Moment hierarchy for the spin-1/2 Heisenberg model on the triangle-decorated face-centred cubic lattice, J = (1, 1)

Spins 1/2 sit on the infinite face-centred cubic lattice with an extra site joined to both ends of every bond. Its 3D cell has seven sites (A, B1 to B6), and A(1,0,0) is A shifted by (1,0,0) cells. Each cell's 18 bonds form two symmetry classes:
class 1, J₁ = 1: A–A(1,0,0), A–A(0,1,0), A–A(0,0,1), A–A(1,−1,0), A–A(1,0,1), A–A(0,1,1) (original bonds, making a connected net)
class 2, J₂ = 1: A–B1, A–B1(0,−1,−1), A–B2, A–B2(0,−1,0), A–B3, A–B3(−1,0,−1), A–B4, A–B4(−1,1,0), A–B5, A–B5(0,0,1), A–B6, A–B6(1,0,0) (making a connected net)
H = Σ J Sᵢ·Sⱼ counts each bond once, with ħ = 1. Bound the ground-state energy per site, e.

Bounds and proved ranges are rounded outwards (lower ends down, upper ends up). Gaps and percentages come from the printed numbers.

Let c₁, c₂ be the means of ⟨S·S⟩ over each class. Then e = (6/7)c₁ + (12/7)c₂. Adding angular momenta shows c₁ + 2c₂ ≥ −3/4 on a triangle (A, B1, A(0,1,1)). Multiplying by 6/7 gives e ≥ −0.6429.

Any state bounds e from above. These repeat a unit along the given cell vectors, perhaps with commuting or disjoint gates on top, so that interval arithmetic can evaluate them on the infinite lattice.
optimized unit | repeated by | e ≤
28 unentangled spins | (1,1,1) (1,−1,1) (1,−1,−1) | −0.3188
28 spins with 72 commuting gates exp(−iθSᶻSᶻ), one a bond, in local axes | (1,1,1) (1,−1,1) (1,−1,−1) | −0.3680
one 16-site and twelve 1-site clusters | (1,1,1) (1,0,2) (1,−1,−1) | −0.3395
one 14-site cluster joined by two 4-site gates | (1,0,0) (1,−1,1) (0,1,1) | −0.3557

The matrix ⟨P†Q⟩ over any list of operators is positive semidefinite in every state. A ground state averaged over symmetries keeps its energy, so entries can be equated under translations and 48 point operations, and many vanish or coincide by spin symmetries and time reversal. Optimizing over the remaining entries, or moments, is a semidefinite program, whose dual certificate is verified in interval arithmetic. Lists are centred on A and B1, with 1 included, and reach is the sum of an operator's sites' distances from the centre, in bonds. For example, with A, A(1,0,0), B1 as sites 0 to 2, the matrix's real part, summed over components, includes
P \ Q | S₀ | S₁ | S₂ | iS₀×S₁ | iS₀×S₂
S₀ | 3/4 | c₁ | c₂ | −c₁ | −c₂
S₁ | c₁ | 3/4 | ⟨S₁·S₂⟩ | c₁ | 0
S₂ | c₂ | ⟨S₁·S₂⟩ | 3/4 | 0 | c₂
iS₀×S₁ | −c₁ | c₁ | 0 | 3/8 − (1/2)c₁ | (1/2)⟨S₁·S₂⟩
iS₀×S₂ | −c₂ | 0 | c₂ | (1/2)⟨S₁·S₂⟩ | 3/8 − (1/2)c₂

rung | operators added (how many at each centre) | moments | e ≥ | relative gap to −0.3680 | uncertified c₁, c₂ | seconds
1 | Sᵢ to reach 1 (25+3) | 13 | −0.9566 | 160% | −0.25, −0.43 | <0.1
2 | Sᵢ to reach 2 (175+43) | 109 | −0.9566 | 160% | −0.25, −0.43 | 0.4
3 | Sᵢ·Sⱼ on bonds to reach 3 (276+47) | 400 | −0.6429 | 75% | −0.09, −0.33 | 2
4 | Sᵢ×Sⱼ on bonds to reach 2 (60+3) | 462 | −0.4845 | 32% | −0.08, −0.24 | 3
5 | rank-2 SᵢSⱼ on bonds to reach 3 (276+47) | 970 | −0.4845 | 32% | −0.08, −0.24 | 7
6 | Sᵢ×Sⱼ on bonds to reach 3 (276+47) | 970 | −0.4819 | 31% | −0.07, −0.24 | 10
Rank 2 is the symmetric traceless part of the tensor product. The levels of a twelve-arm star require 12c₂ ≥ −3.5, but rungs 1, 2 and 3 have −5.16, −5.16 and −3.96. Rung 4 has −2.88.

Starting from rung 5's −0.4845, each group of operators is either dropped or extended by one shell, and the extensions' gains were used to choose rung 6:
operators | e ≥ if dropped | next reach (how many) | moments | e ≥ if extended
Sᵢ | −0.5634 | not run | – | –
Sᵢ·Sⱼ on bonds | −0.4845 | 4 (456+109) | 1213 | −0.4845
Sᵢ×Sⱼ on bonds | −0.5634 | 3 (276+47) | 970 | −0.4819
rank-2 SᵢSⱼ on bonds | −0.4845 | 4 (456+109) | 1687 | −0.4845
Of the extensions that were run, that of Sᵢ×Sⱼ on bonds gains most, 0.0026 or 2.2% of that rung's gap. Adding Sᵢ·Sⱼ on bonds gained 0.3137 at first, but none of that is lost by dropping them now.

Rung 6 raises the −0.6429 worked out above to −0.4819, with a separate certificate that isn't printed. So −0.4819 ≤ e ≤ −0.3680, which is 0.0492 to 0.1631 below the unentangled state's −0.3188. Minimizing and maximizing a mean under rung 5 and e ≤ −0.3680 bounds it too.
symmetry-averaged mean | rung 6, uncertified | best trial state | proved range
c₁ | −0.075 | −0.074 | −0.145 to 0.224
c₂ | −0.244 | −0.178 | −0.329 to −0.142
S·S on A–B1(0,−1,0) (2 steps) | 0.130 | not run | ≥ −0.320
S·S on A–B1(1,0,0) (2 steps) | −0.037 | not run | ≥ −0.360

At other values of the spin S, rung 5 and a state with commuting gates, its repeating unit and angles chosen afresh for each row, give these bounds, beside the rung's uncertified means, all divided by S²:
S | e/S² ≥ | e/S² ≤ | relative gap | c₁ | c₂ | S·S on A–B1(0,−1,0)
1 | −1.6542 | −1.3719 | 21% | −0.34 | −0.79 | 0.64
3/2 | −1.5243 | −1.3393 | 14% | −0.34 | −0.72 | 0.63
2 | −1.4599 | −1.3232 | 10% | −0.34 | −0.68 | 0.62
5/2 | −1.4215 | −1.3136 | 8.2% | −0.34 | −0.66 | 0.61
3 | −1.3961 | −1.3072 | 6.8% | −0.34 | −0.65 | 0.60